Ground state of 16 particles with the logarithmic repulsion −ln r on a sphere under gravity

16 identical classical particles lie on the sphere ρ² + z² = 1, each with the energy U = 2(1 + z) (ρ is the distance from the z axis). Each of the 120 pairs adds v = −ln r, with r the straight-line distance. Enclose the lowest energy E₀ over all configurations.

Bounds are rounded outwards (lower ones down, upper ones up). Gaps come from the printed bounds.

The tangent in r² at r = 1.46 gives v ≥ 0.12156 − 0.23457r² (rounded outwards). All points lie in a ball of squared radius 1, so Σ_pairs r² ≤ 256, while U ≥ 0, and E₀ ≥ −45.5.

The best of 600 numerical descents (point group C4v), with its particles grouped by place on the meridian, and with distances and energies from the unrounded positions:
particles | ρ | z | azimuths φ (°) | nearest r | ΣU | Σv within
4 | 0.784 | 0.62 | 0 90 180 270 | 0.995 | 12.9626 | −1.3151
4 | 0.997 | −0.077 | 45 135 225 315 | 0.806 | 7.3845 | −2.7548
4 | 0.913 | −0.408 | 0 90 180 270 | 0.798 | 4.7371 | −2.2267
4 | 0.514 | −0.858 | 45 135 225 315 | 0.728 | 1.1397 | 1.2157
Pairs between rows add −4.6122 (1 with 2), −6.5586 (1 with 3), −8.8163 (1 with 4), −2.9591 (2 with 3), −4.2814 (2 with 4), −0.8927 (3 with 4). The total, verified and rounded up, gives E₀ ≤ −6.977.

Let K(x, x′) = Σ_m K_m(s, s′) cos m(φ − φ′), s being the place on the meridian. If each K_m is a positive semidefinite form in a few functions of s, then Σ_ij K, with i = j included, is a sum of squares. Subtracting it and sharing the one-body terms among the pairs gives E₀ ≥ 120 min [v − 2K(x, x′) + W(x) + W(x′)] with W = [U − K(x, x)]/15. With functions adapted to the trial configuration above, a semidefinite program picks K at sampled positions, and the minimum is then bounded rigorously on small cells that cover all positions. Its dual, the relaxed optimum, is a pair distribution that no configuration need have. The table gives its (uncertified) particle count and mean z in zones cut midway between the rows above. Gaps are relative to 16a|v′(a)| = 16.0, with a = 0.802 the median nearest distance.
functions for m = 0, 1, … | relaxed optimum | lower bound | gap | seconds
4 2 1 | 3.37 at 0.53, 4.37 at 0.12, 4.02 at −0.58, 4.24 at −0.8 | −11.09 | 26% | 7.3
6 3 3 1 | 2.53 at 0.66, 5.17 at 0.12, 4.64 at −0.49, 3.66 at −0.86 | −8.19 | 7.6% | 8.1
8 5 4 3 3 1 | 3.47 at 0.62, 4.8 at 0.01, 3.08 at −0.48, 4.65 at −0.79 | −7.147 | 1.1% | 7.5
10 8 6 6 5 4 3 1 1 | 3.76 at 0.61, 4.5 at −0.02, 3.68 at −0.47, 4.06 at −0.83 | −7.031 | 0.34% | 8.8
13 11 10 9 8 7 6 5 4 3 1 1 | 3.79 at 0.61, 4.49 at −0.02, 3.53 at −0.46, 4.19 at −0.82 | −7.020 | 0.27% | 15

A harmonic costs nothing on a thin ring where its own sum vanishes. On the trial's first row of 4, the unrounded angles give Σ_ij cos m(φ − φ′) = 0, 0, 0, 16, 0, 0, 0, 16, 0, 0, 0 for m = 1 to 11. Of the best kernel's gap of 0.043 (with shares from unrounded values), 24% is the trial's Σ_ij K, led by m = 4 (17%) and m = 0 (7%). Passing from sampled positions to whole cells loses 22%, and the rest is pairs above the minimum.

The number n of particles with z > cos(13π/32) ≈ 0.29 is 4 in the trial and 3.77 in the best kernel's relaxed optimum. Adding up the table's zones by their means would give 3.79, but the cut runs through a zone. Once n is fixed, pairs with two, one or no particles there can have separate minima. For n = 4 a new kernel gives 6 × (−0.058446) + 48 × (−0.058476) + 66 × (−0.058499) ≥ −7.019. One more kernel is made for n = 0 to 3 together and one for n = 5 to 16 together (36 s in all), and each n takes the best bound from any kernel, the earlier ones included:
n | E, at least
0 to 4 | −7.019
5 | −7.018
6 | −7.017
7 | −7.015
8 | −7.014
9 | −7.012
10 | −7.010
11 | −7.009
12 | −7.007
13 | −7.006
14 | −7.004
15 | −7.002
16 | −7.001
No value of n is ruled out. In all, −7.019 ≤ E₀ ≤ −6.977, a gap of 0.26% against the tangent's 241%.